Four electrons in a lattice of three wells, in one dimension

Four electrons (ħ = m = 1) move in the continuum between hard walls at x = ±3, in the potential v(x) = −2 cos(πx). They have the softened Coulomb repulsion w(r) = 2/√(r² + 0.0625). E is the lowest singlet, and E′ the lowest triplet.

Bounds, including those on w, one-electron levels and Onsager's cost, are rounded outwards (lower ones down, upper ones up). Gaps come from the printed numbers.

The lowest one-electron levels are:
orbital | free wavenumber | energy to first order in v | certified at least
1 | (1/6)π | 0.137 + 0 | −0.281
2 | (1/3)π | 0.548 + 0 | −0.031
3 | (1/2)π | 1.234 − 1.000 | 0.142
4 | (2/3)π | 2.193 + 0 | 2.562
5 | (5/6)π | 3.427 + 0 | 3.612
6 | π | 4.935 + 0 | 4.867
Dropping w gives E ≥ −2 × 0.281 − 2 × 0.031 = −0.624, and w ≥ w(6) ≥ 0.333 for each of six pairs raises that to 1.374.

Onsager: w is positive definite, so the four electrons with countercharges 0.9, 0.6, 0.6 and 0.9 at −2, −0.5, 0.5 and 2 have energy ≥ 0, self-terms included. In place of their repulsion, v gains 0.9w(|x + 2|) + 0.6w(|x + 0.5|) + 0.6w(|x − 0.5|) + 0.9w(|x − 2|), at a cost of ½(4 + 0.9² + 0.6² + 0.6² + 0.9²)w(0) + 0.36w(1) + 1.08w(1.5) + 1.08w(2.5) + 0.81w(4) ≤ 28.743. The new levels give E ≥ 2 × 6.313 + 2 × 6.584 − 28.743 = −2.949, worse than dropping w.

A preliminary trial state gives E ≤ 8.36. Bazley's inequality w ≥ P[P(w + c)⁻¹P]⁻¹P − c holds for any projection P and shift c > 0. If P keeps the orbital products with energy under the cutoff 8.36 + 6c, all others stay at or above 8.36, and a finite matrix gives the bound. Projected singly, the pairs in the orbitals (1,1,2,2), even or odd under exchange, would trade means for harmonic means:
pair | number | ⟨w⟩ | 1/⟨1/(w + 0.1)⟩ − 0.1
(1,1) even | 1 | 2.807 | 1.564
(1,2) odd | 3 | 1.665 − 0.744 ≈ 0.921 | 0.786
(1,2) even | 1 | 1.665 + 0.744 ≈ 2.409 | 1.452
(2,2) even | 1 | 2.630 | 0.977
First order is about −0.624 + 2.807 + 3 × 0.921 + 2.409 + 2.630 ≈ 9.985. The cutoff 8.96 keeps 88 singlets and gives 8.109. The best trial state's main configurations in the first eight orbitals have these uncertified weights.
orbitals | energy | in that matrix's lowest state | in the best trial state
(1,1,2,2) | −2 × 0.281 − 2 × 0.031 = −0.624 | 0.6918 | 0.6654
(1,1,3,3) | −2 × 0.281 + 2 × 0.142 = −0.278 | 0.1028 | 0.1221
(2,2,3,3) | −2 × 0.031 + 2 × 0.142 = 0.222 | 0.1128 | 0.0914
(1,2,3,4) | −0.281 − 0.031 + 0.142 + 2.562 = 2.392 | 0.0217 | 0.0287
(1,1,3,5) | −2 × 0.281 + 0.142 + 3.612 = 3.192 | 0.0115 | 0.0161
(1,1,2,6) | −2 × 0.281 − 0.031 + 4.867 = 4.274 | 0.0106 | 0.0113
(1,2,2,3) | −0.281 − 2 × 0.031 + 0.142 = −0.201 | 0.0161 | 0.0082
all others | – | 0.0327 | 0.0568

Rayleigh–Ritz gives upper bounds, and gaps are relative to w's effect, 8.93.
c | cutoff | states | lower | upper | gap | time
0.1 | 8.96 | 88 | 8.10 | 8.39 | 3.2% | 50 ms
1 | 14.36 | 222 | 8.231 | 8.321 | 1.0% | 70 ms
3 | 26.36 | 757 | 8.281 | 8.306 | 0.28% | 0.36 s
So 8.281 ≤ E ≤ 8.306. The trial state has ⟨Σw⟩ ≈ 8.18 and largest natural occupations 1.716, 1.635, 0.525, 0.071.

The same method encloses the other states.
state | bound without w | main orbitals and weight | lower | upper | minus E
lowest triplet | −0.451 | (1,1,2,3), 83% | 8.355 | 8.381 | [0.049, 0.100]
lowest quintet | 2.392 | (1,2,3,4), 95% | 9.6584 | 9.6603 | [1.3524, 1.3793]
The ratio of the quintet's excitation energy to the triplet's lies in [13.5, 28.2].

Other repulsions give:
w | E | E′ − E
0.2/√(r² + 0.0625) | [0.3796, 0.3821] | [0.1116, 0.1163]
0.5/√(r² + 0.0625) | [1.7895, 1.7989] | [0.0779, 0.0962]
1/√(r² + 0.0625) | [4.036, 4.058] | [0.052, 0.096]
3/√(r² + 0.0625) | [12.228, 12.257] | [0.044, 0.111]